Certifying the spin gap of a C₁₂H₁₂ non-Kekulé diradical with one square in the Pariser–Parr–Pople model

The molecule is C₁₂H₁₂, with the SMILES [CH2]C(=C)C([CH2])=C1C(=C)C=C1C=C. Its 12 carbons, numbered in that order, have one π orbital each, and the 12 bonds are 1–2–3, 4–5, 6–7–8, 9–10–11–12, 2–4, 4–6, 6–10 and 7–9. The Hamiltonian is H = −t Σ hᵢⱼ + U Σ nᵢ↑nᵢ↓ + Σ Vᵢⱼ(nᵢ − 1)(nⱼ − 1), where hᵢⱼ = Σσ (c†ᵢσ cⱼσ + h.c.) hops along a bond. Here t = 2.4 eV and U = 11.26 eV. The geometry is idealized as flat, with bonds of 1.4 Å, regular rings, radial bonds from the rings and 120° angles in the chains; 1–2–4–5, 2–4–6–10 and 6–10–11–12 are trans. The last sum has each pair of atoms once. At r Å apart, Vᵢⱼ is Ohno's form U/√(1 + (Ur/14.4)²) rounded to 0.01 eV, which at the shortest distances gives 7.59 eV at 1.40 Å, 6.11 eV at 1.98 Å and 5.31 eV at 2.39 Å.

For 12 π electrons in this finite lattice model, E(S) is the lowest energy with total spin S. Which spin lies lowest, and by how much?

Bounds are rounded outwards (lower ones down, upper ones up). Gaps and ratios come from the rounded numbers.

The Hückel levels are ±5.844, ±4.410, ±3.078, ±2.187, ±1.124 and 0 (twice) eV, so 12 free electrons leave an open shell, with two in the two orbitals at 0 eV. That level is spanned by |1⟩ − |3⟩ and |5⟩ − |6⟩ + |9⟩, which share no atom. Atoms 1, 3, 4, 7, 10 and 12 form one sublattice, against six in the other, so Ovchinnikov's rule suggests S = 0. The table has the first four of the seven possible spins.

S | multiplets | free electrons | E(S) ≤ (Lanczos vector)
0 | 226,512 | −33.29 | −23.679
1 | 382,239 | −33.29 | −23.599
2 | 196,625 | −31.04 | −21.968
3 | 44,044 | −26.66 | −18.924

The trial states suggest Δ = E(1) − E(0) ≈ 0.080 eV, but a positive lower bound on Δ needs a lower bound on E(1) above −23.679 eV. We minimize ⟨H⟩ over moments for which ⟨A†B⟩ is a positive semidefinite matrix, and verify the dual solution in interval arithmetic. The sector enters as ⟨A†Z⟩ = 0 for Z = Σnᵢ − 12 and the total Sᶻ − S and S⁺, which annihilate a multiplet's top state. Moments are averaged over particle–hole conjugation. Rung 0 draws A and B from 1, cᵢσ, nᵢ, nᵢ↑nᵢ↓, cᵢ↑cᵢ↓ and the spins Sᵢ, and each later rung adds a family, all together with adjoints, spin-rotated images and i ↔ j.

rung | added | moments | seconds | E(0) ≥ | E(1) ≥ | Δ ≥ | Δ ≤
0 | – | 312 and 552 | 0.5 | −33.287 | −33.287 | −9.608 | 9.688
1 | nᵢ↓cᵢ↑ on the 12 atoms | 408 and 750 | 0.7 | −28.547 | −28.143 | −4.464 | 4.948
2 | c†ᵢσ cⱼσ′ and cᵢσ cⱼσ′ on the 12 bonds | 867 and 1850 | 5.9 | −25.647 | −25.237 | −1.558 | 2.048
3 | Sᶻᵢcⱼ↑ + S⁻ᵢcⱼ↓ on the 12 bonds | 1205 and 2526 | 13 | −24.826 | −24.640 | −0.961 | 1.227
4 | nᵢcⱼ↑ on the 12 bonds | 1739 and 3609 | 32 | −24.485 | −24.322 | −0.643 | 0.886

No rung proves Δ > 0: the last leaves 0.723 eV between the bounds on E(1), which is 9.0 times the expected gap. The differences of each rung's two lower bounds, 0.404, 0.410, 0.186 and 0.163 eV from rung 1 on, are only estimates. At rung 2, a rotation-invariant mixture with only ⟨S²⟩ ≥ 2 has 867 moments and gives E(1) ≥ −25.622 eV, a loss of 0.385 eV. Keeping Sᶻ = 1 but dropping the condition on S⁺ gives −25.266 eV, a loss of 0.029 eV.

Some uncertified moments at rung 4, beside the trial states', are:

moment | S = 0, optimum | S = 0, trial | S = 1, optimum | S = 1, trial
⟨Sᶻ₁⟩ | 0.000 | 0.000 | 0.266 | 0.280
⟨Sᶻ₂⟩ | 0.000 | 0.000 | −0.052 | −0.060
⟨Sᶻ₃⟩ | 0.000 | 0.000 | 0.270 | 0.281
⟨Sᶻ₄⟩ | 0.000 | 0.000 | −0.024 | −0.046
⟨Sᶻ₅⟩ | 0.000 | 0.000 | 0.175 | 0.179
⟨Sᶻ₆⟩ | 0.000 | 0.000 | 0.155 | 0.212
⟨Sᶻ₇⟩ | 0.000 | 0.000 | −0.012 | −0.026
⟨Sᶻ₈⟩ | 0.000 | 0.000 | 0.044 | 0.044
⟨h₁₂⟩ | 1.232 | 1.243 | 1.242 | 1.256
⟨h₂₃⟩ | 1.229 | 1.242 | 1.237 | 1.254
⟨h₂₄⟩ | 0.733 | 0.652 | 0.687 | 0.595
⟨h₄₅⟩ | 1.352 | 1.407 | 1.362 | 1.450
⟨h₄₆⟩ | 1.026 | 0.982 | 1.028 | 0.964
⟨h₆₇⟩ | 0.708 | 0.618 | 0.691 | 0.618
⟨h₆,₁₀⟩ | 0.885 | 0.867 | 0.888 | 0.882
⟨h₇₈⟩ | 1.532 | 1.611 | 1.529 | 1.611
electrons per orbital at −2.187 | 1.914 | 1.879 | 1.899 | 1.893
electrons per orbital at −1.124 | 1.809 | 1.820 | 1.790 | 1.820
electrons per orbital at 0.000 | 1.000 | 1.000 | 1.000 | 1.000
electrons per orbital at 1.124 | 0.191 | 0.180 | 0.210 | 0.180

For the plain Hubbard model on the same graph, in units of t, the first rungs give these lower bounds on Δ.

model | E(0) ≤ | E(1) ≤ | difference | rung 1 | rung 2 | rung 3
Hubbard, U = 1t | −11.336 | −11.323 | 0.013 | −0.173 | −0.169 | −0.057
Hubbard, U = 2t | −9.297 | −9.265 | 0.032 | −0.485 | −0.453 | −0.147
Hubbard, U = 4t | −6.469 | −6.423 | 0.046 | −0.915 | −0.826 | −0.275